Three lower bounds compared for a quadratic-plus-sextic potential in two dimensions

(a) A particle in two dimensions has H = −∇² + V with V = r⁶ + r²/4 (ħ²/2m = 1). E₀ is its lowest energy. Bound E₀ by a solvable potential, by a factorization and by Temple's inequality.
(b) E₀ is its lowest energy with angular momentum ℓ = 1. The rest is as in (a).

Bounds are rounded outwards (lower ones down, upper ones up), and energy variances are rounded up. Gaps, percentages and ratios of misses come from the rounded numbers as printed.

(a) The ground state has no node, so work among radial states. Here ∇²ψ = ψ″ + ψ′/r, with weight r.

The harmonic potential V₀ = 9r²/4 has levels eₙ = (3/2)(4n + 2). Since
  V − V₀ + 9/8 = r⁶ − 2r² + 9/8 = r²(r² − 1)² + 2(r² − 3/4)² ≥ 0
min–max gives E₀ ≥ 3 − 9/8 = 15/8.

For real W(r), integrating ‖ψ′ + Wψ‖² by parts gives H = A†A + U, with A = d/dr + W and U = V + div W − W², where div W = W′ + W/r (it is enough to treat ψ that vanish near r = 0). As A†A ≥ 0, E₀ ≥ inf U, and a number lies under U if the difference can be written with no negative term. With W = br³ + ar, U = (1 − b²)r⁶ − 2abr⁴ + (−a² + 4b + 1/4)r² + 2a, and inf U is largest near a = 1.31 and b = 0.557. For W = 3r³/5 + 13r/10,
  div W = 12r²/5 + 13/5 and W² = 9r⁶/25 + 39r⁴/25 + 169r²/100
  U = 16r⁶/25 − 39r⁴/25 + 24r²/25 + 13/5
  U − 13/5 = 16r⁶/25 − 39r⁴/25 + 24r²/25 = (16/25)r²(r² − 39/32)² + 3r²/320 ≥ 0
so E₀ ≥ 13/5 = 2.6.

Let E₁ be the next level in this sector. The harmonic potential V₀ = 4r² has levels eₙ = 2(4n + 2). Since
  V − V₀ + 17/6 = r⁶ − 15r²/4 + 17/6 = r²(r² − 1)² + 2(r² − 19/16)² + 5/384 ≥ 0
min–max gives E₁ ≥ 12 − 17/6 = 55/6. If E₁ ≥ ρ, then (H − E₀)(H − ρ) ≥ 0, so a state of mean energy η < ρ and variance σ² gives Temple's bounds η − σ²/(ρ − η) ≤ E₀ ≤ η.

For ψ = (1 + r²)φ with φ = e^(−3r²/2), (H − 3)ψ = (r⁸ + r⁶ − 35r⁴/4 + 25r²/4 − 1)φ. Averaging over the normalized φ², ⟨rⁿ⁺²⟩/⟨rⁿ⟩ = (n + 2)/6, so ⟨r²⟩ = 1/3, ⟨r⁴⟩ = 2/9, ⟨r⁶⟩ = 2/9, ⟨r⁸⟩ = 8/27, ⟨r¹⁰⟩ = 40/81, ⟨r¹²⟩ = 80/81, ⟨r¹⁴⟩ = 560/243 and ⟨r¹⁶⟩ = 4480/729. Then
  ‖ψ‖² = ⟨r⁴ + 2r² + 1⟩ = 2/9 + 2/3 + 1 = 17/9
  (ψ, (H − 3)ψ) = ⟨r¹⁰ + 2r⁸ − 31r⁶/4 − 5r⁴/2 + 21r²/4 − 1⟩ = 40/81 + 16/27 − 31/18 − 5/9 + 7/4 − 1 = −143/324
  ‖(H − 3)ψ‖² = ⟨r¹⁶ + 2r¹⁴ − 33r¹²/2 − 5r¹⁰ + 1393r⁸/16 − 891r⁶/8 + 905r⁴/16 − 25r²/2 + 1⟩ = 4480/729 + 1120/243 − 440/27 − 200/81 + 1393/54 − 99/4 + 905/72 − 25/6 + 1 = 14219/5832
so η = 3 + (−143/324)/(17/9) = 1693/612 and σ² = (14219/5832)/(17/9) − (143/612)² < 1.24. Thus E₀ ≥ 1693/612 − 1.24/(55/6 − 1693/612) > 2.572.

So 2.600 ≤ E₀ ≤ 2.767, a gap of 6.1% of the zero-point energy. Numerically (uncertified) E₀ ≈ 2.7416. On the same scale the lower bounds 1.875, 2.600 and 2.572 miss it by 32%, 5.2% and 6.2%, and the upper by 0.93%. Here the factorization comes 0.1696/0.1416 ≈ 1.2 times closer than Temple's inequality.

(b) Writing ψ = re^(iθ)f(r) makes f a radial function in 4 dimensions, with ∇²f = f″ + 3f′/r and weight r³.

The harmonic potential V₀ = 4r² has levels eₙ = 2(4n + 4). Since
  V − V₀ + 17/6 = r⁶ − 15r²/4 + 17/6 = r²(r² − 1)² + 2(r² − 19/16)² + 5/384 ≥ 0
min–max gives E₀ ≥ 8 − 17/6 = 31/6.

For real W(r), integrating ‖f′ + Wf‖² by parts gives H = A†A + U, with A = d/dr + W and U = V + div W − W², where div W = W′ + 3W/r (it is enough to treat f that vanish near r = 0). With W = br³ + ar, U = (1 − b²)r⁶ − 2abr⁴ + (−a² + 6b + 1/4)r² + 4a, and inf U is largest near a = 1.57 and b = 0.563. For W = 7r³/12 + 19r/12,
  div W = 7r²/2 + 19/3 and W² = 49r⁶/144 + 133r⁴/72 + 361r²/144
  U = 95r⁶/144 − 133r⁴/72 + 179r²/144 + 19/3
  U − 187/30 = 95r⁶/144 − 133r⁴/72 + 179r²/144 + 1/10 = (95/144)r²(r² − 29/20)² + (19/288)(r² − 6/5)² + 11r²/768 + 1/200 ≥ 0
so E₀ ≥ 187/30 > 6.23.

The harmonic potential V₀ = 9r² has levels eₙ = 3(4n + 4). Since
  V − V₀ + 10 = r⁶ − 35r²/4 + 10 = r²(r² − 7/4)² + (7/2)(r² − 27/16)² + 17/512 ≥ 0
min–max gives E₁ ≥ 24 − 10 = 14.

For f = φ = e^(−3r²/2), (H − 12)f = (r⁶ − 35r²/4)φ. Averaging over the normalized φ², ⟨rⁿ⁺²⟩/⟨rⁿ⟩ = (n + 4)/6, so ⟨r²⟩ = 2/3, ⟨r⁴⟩ = 2/3, ⟨r⁶⟩ = 8/9, ⟨r⁸⟩ = 40/27 and ⟨r¹²⟩ = 560/81. Then
  (f, (H − 12)f) = ⟨r⁶ − 35r²/4⟩ = 8/9 − 35/6 = −89/18
  ‖(H − 12)f‖² = ⟨r¹² − 35r⁸/2 + 1225r⁴/16⟩ = 560/81 − 700/27 + 1225/24 = 20755/648
so η = 12 − 89/18 = 127/18 and σ² = 20755/648 − (89/18)² = 4913/648. Thus E₀ ≥ 127/18 − (4913/648)/(14 − 127/18) = 26837/4500 > 5.96.

So 6.23 ≤ E₀ ≤ 7.06, a gap of 13% of the height above the bottom of the well. Numerically (uncertified) E₀ ≈ 6.516. On the same scale the lower bounds 5.16, 6.23 and 5.96 miss it by 21%, 4.4% and 8.5%, and the upper by 8.3%. Here the factorization comes 0.556/0.286 ≈ 1.9 times closer than Temple's inequality.